The best order of 8 unequal ions in a quartic well

8 classical particles move on the x axis: 4 of kind A (charge q = 1, trap energy 0.25x⁴), 3 of kind B (charge q = 3, trap energy 0.75x⁴) and 1 of kind C (charge q = 4, trap energy x⁴). A pair at distance r adds qq′/r. Find the order in the ground state, and enclose its energy E₀.

Bounds, including the cost of other orders, are rounded outwards (lower ones down, upper ones up), and the closest rival's energy down and its slack up. Percentages come from the printed bounds.

In a fixed order each pair energy is convex in x′ − x, so it lies above its tangent at trial positions, a constant force qq′/r². The particles then decouple. With G the net force on one from the others, minimizing qx⁴/4 − Gx gives E ≥ E_trial − Σ [qx⁴/4 − Gx + ¾(G⁴/q)^(1/3)] for that whole order. Take ABBABACA at −2.228, −1.626, −0.858, −0.275, 0.315, 0.894, 1.528, 2.209. For each later particle, a row gives the distance, the pair energy and the force on that particle.
A₁ | 0.602, 4.983389, 8.2781 | 1.37, 2.189781, 1.5984 | 1.953, 0.512033, 0.2622 | 2.543, 1.179709, 0.4639 | 3.122, 0.320307, 0.1026 | 3.756, 1.064963, 0.2835 | 4.437, 0.225378, 0.0508
B₂ | 0.768, 11.71875, 15.2588 | 1.351, 2.220577, 1.6437 | 1.941, 4.636785, 2.3889 | 2.52, 1.190476, 0.4724 | 3.154, 3.804692, 1.2063 | 3.835, 0.782269, 0.204
B₃ | 0.583, 5.145798, 8.8264 | 1.173, 7.672634, 6.541 | 1.752, 1.712329, 0.9774 | 2.386, 5.029338, 2.1079 | 3.067, 0.978155, 0.3189
A₄ | 0.59, 5.084746, 8.6182 | 1.169, 0.855432, 0.7318 | 1.803, 2.218525, 1.2305 | 2.484, 0.402576, 0.1621
B₅ | 0.579, 5.181347, 8.9488 | 1.213, 9.892828, 8.1557 | 1.894, 1.583949, 0.8363
A₆ | 0.634, 6.309148, 9.9513 | 1.315, 0.760456, 0.5783
C₇ | 0.681, 5.873715, 8.6251
particle | G | qx³ | slack
A₁ | −11.0395 | −11.0598 | 1.4×10⁻⁵
B₂ | −12.896 | −12.8968 | 1.4×10⁻⁸
B₃ | −1.9144 | −1.8949 | 2.9×10⁻⁵
A₄ | −0.0103 | −0.0208 | 0.00028
B₅ | 0.0712 | 0.0938 | 0.00030
A₆ | 0.7034 | 0.7145 | 2.6×10⁻⁵
C₇ | 14.3101 | 14.2702 | 2.8×10⁻⁵
A₈ | 10.7755 | 10.7792 | 4.7×10⁻⁷
The rows' pair energies sum to 10.47556 + 24.353549 + 20.538254 + 8.561279 + 16.658124 + 7.069604 + 5.873715, and the trap adds 23.381844. The minimum for ABBABACA is therefore in [116.91125, 116.91193].

trial for ABBABACA | lower | upper | gap/E₀
equal spacing 0.6 from −2.1, matched to the equilibrium | 92 | 119 | 23%
equilibrium rounded to 0.1 | 110.4 | 117.2 | 5.8%
equilibrium rounded to 0.01 | 116.830 | 116.914 | 0.072%
equilibrium rounded to 0.001 | 116.91125 | 116.91193 | 0.00058%

The closest rival, ABBAABCA, taken at −2.228, −1.627, −0.863, −0.296, 0.09, 0.665, 1.528, 2.21, has the unbalanced forces −0.0028, −0.0263, 0.051, −0.0027, −0.0128, −0.0028, −0.0329, 0.0168, so it can't go below its energy less its slack, 116.9653 − 0.0035 = 116.9618. Certifying all 140 orders (up to reflection) at their equilibria, in interval arithmetic, took 0.3 s. The table has the lowest 14 and the highest two.
rank | order | spacings | E, at least
1 | ABBABACA | 0.60, 0.77, 0.58, 0.59, 0.58, 0.63, 0.68 | 116.91191
2 | ABBAABCA | 0.60, 0.76, 0.57, 0.39, 0.57, 0.86, 0.68 | 116.9653
3 | ABABABCA | 0.60, 0.55, 0.56, 0.59, 0.59, 0.87, 0.68 | 117.033
4 | AACBABBA | 0.40, 0.62, 0.89, 0.60, 0.59, 0.77, 0.60 | 117.066
5 | AACABBBA | 0.40, 0.62, 0.65, 0.60, 0.82, 0.78, 0.60 | 117.074
6 | AABBABCA | 0.40, 0.55, 0.78, 0.60, 0.60, 0.87, 0.68 | 117.077
7 | ABBBAACA | 0.60, 0.77, 0.81, 0.57, 0.38, 0.62, 0.68 | 117.101
8 | ABBAACBA | 0.60, 0.77, 0.57, 0.39, 0.66, 0.86, 0.60 | 117.104
9 | ABABBACA | 0.60, 0.55, 0.56, 0.82, 0.58, 0.64, 0.68 | 117.122
10 | AABBBACA | 0.40, 0.55, 0.79, 0.83, 0.59, 0.64, 0.68 | 117.179
11 | ABABACBA | 0.60, 0.55, 0.56, 0.60, 0.67, 0.86, 0.60 | 117.199
12 | ABACABBA | 0.60, 0.56, 0.64, 0.68, 0.60, 0.77, 0.60 | 117.248
13 | AABABBCA | 0.40, 0.54, 0.56, 0.58, 0.83, 0.88, 0.69 | 117.253
14 | AABBACBA | 0.40, 0.55, 0.79, 0.61, 0.68, 0.86, 0.61 | 117.254
139 | BAAACBAB | 0.53, 0.35, 0.36, 0.63, 0.90, 0.55, 0.55 | 118.81
140 | BAAAACBB | 0.53, 0.34, 0.34, 0.36, 0.64, 0.88, 0.77 | 118.86
The first equilibrium's energy is at most 116.91192. So 116.91191 ≤ E₀ ≤ 116.91192, and the ground state is ABBABACA. Any inequivalent order costs at least 0.053 more, about 0.045% of E₀.